A Delsarte–Yudin test of the axes through an extended cyclic code of length 9 and dimension 4 over GF(3) as a ground state of −r on ℝP¹⁷

N = 81 undirected axes in ℝ¹⁸ act as classical particles. Two at an angle θ have the distance r = sin θ. The energy E sums −r over all 3240 pairs, and E₀ is its minimum. The candidate is the axes through the sequences of length 8 over GF(3) that obey the linear recurrence with characteristic polynomial z⁴ + 2z³ + z² + z + 1, each followed by its sum, with each symbol replaced by a vertex of an equilateral triangle centred at 0 and the whole vector normalized.

Bounds are rounded outwards (lower ones down, upper ones up). Unlike other decimals, differences from a bound (also as percentages) use its printed value.

Words that differ in w places have the inner product 1 − (1/6)w. The code is linear, and listing it gives each word's partners as 36 at w = 5, 24 at w = 6, 18 at w = 8, 2 at w = 9. For axes these inner products are squared.

With t = cos²θ, a pair has f(t) = −(1 − t)^(1/2). The zonal polynomials of ℝP¹⁷ are P₁ = (18t − 1)/17, P₂ = (440t² − 120t + 3)/323, P₃ = (4576t³ − 2640t² + 330t − 5)/2261, … Decimals are calculated from unrounded values, and then rounded.
t | partners n | f | P₁ | P₂ | P₃
0 | 24 | −1 | −1/17 | 3/323 | −5/2261
1/36 | 36 | −0.9860133 | −1/34 | 1/52326 | 232/235467
1/9 | 18 | −0.942809 | 1/17 | −397/26163 | 3901/1648269
1/4 | 2 | −0.8660254 | 7/34 | 1/646 | −16/2261
So E/N = ½ Σ n f = −39.09955. The candidate's structure factors S_k = 1 + Σ n P_k are S₁ = 0, S₂ = 308/323, S₃ = 61709/61047, so it's a 1-design. Any configuration's S_k are sums of squares, and for h = Σ c_k P_k,
2E/N = 81c₀ − h(1) + Σ n (f − h) + Σ_(k≥1) c_k S_k.
A bound needs h ≤ f and c₁, c₂, … ≥ 0.

Interpolating f at its own 0, 1/36, 1/36, 1/9, 1/9, 1/4, 1/4 gives Newton coefficients −1, 0.5035213, 0.1285651, 0.06963409, 0.04786678, 0.04203996, 0.04027558, and h = −0.9710332 + 0.5110484 P₁ + 0.1310772 P₂ + 0.06449053 P₃ + 0.0346397 P₄ + 0.01489315 P₅ + 0.003392353 P₆. It proves E₀/N ≥ −39.2211, and misses the candidate by (c₂S₂ + c₃S₃ + c₄S₄ + c₅S₅ + c₆S₆)/2 ≈ 0.122.

With S₁ = 0 the 80 partners have the mean t = 7/160, so Jensen's inequality suggests a tangent nearby. At t = 1/20, f = −0.9746794 and f′ = 0.5129892, so the tangent is h = −0.9718295 + 0.4844898 P₁. The slack f − h = (t − 1/20)² f⁽²⁾(ξ)/2 is nonnegative, like every derivative of f. Hence E₀/N ≥ (81c₀ − h(1))/2 ≈ (81 × (−0.9718295) − (−0.4873397))/2, and
−39.1155 ≤ E₀/N ≤ −39.0995.

These bounds differ by 0.0160, which is 6.2% of the 0.258 saved over random positions. Of the slack, 24.9% comes from t = 0, 7.5% from t = 1/36, 29.5% from t = 1/9 and 38.1% from t = 1/4. The candidate is not a ground state: numerical descent reaches a verified E/N ≤ −39.1130, which is below the candidate's E/N by 0.0135, or 84% of the gap. So −39.1155 ≤ E₀/N ≤ −39.1130.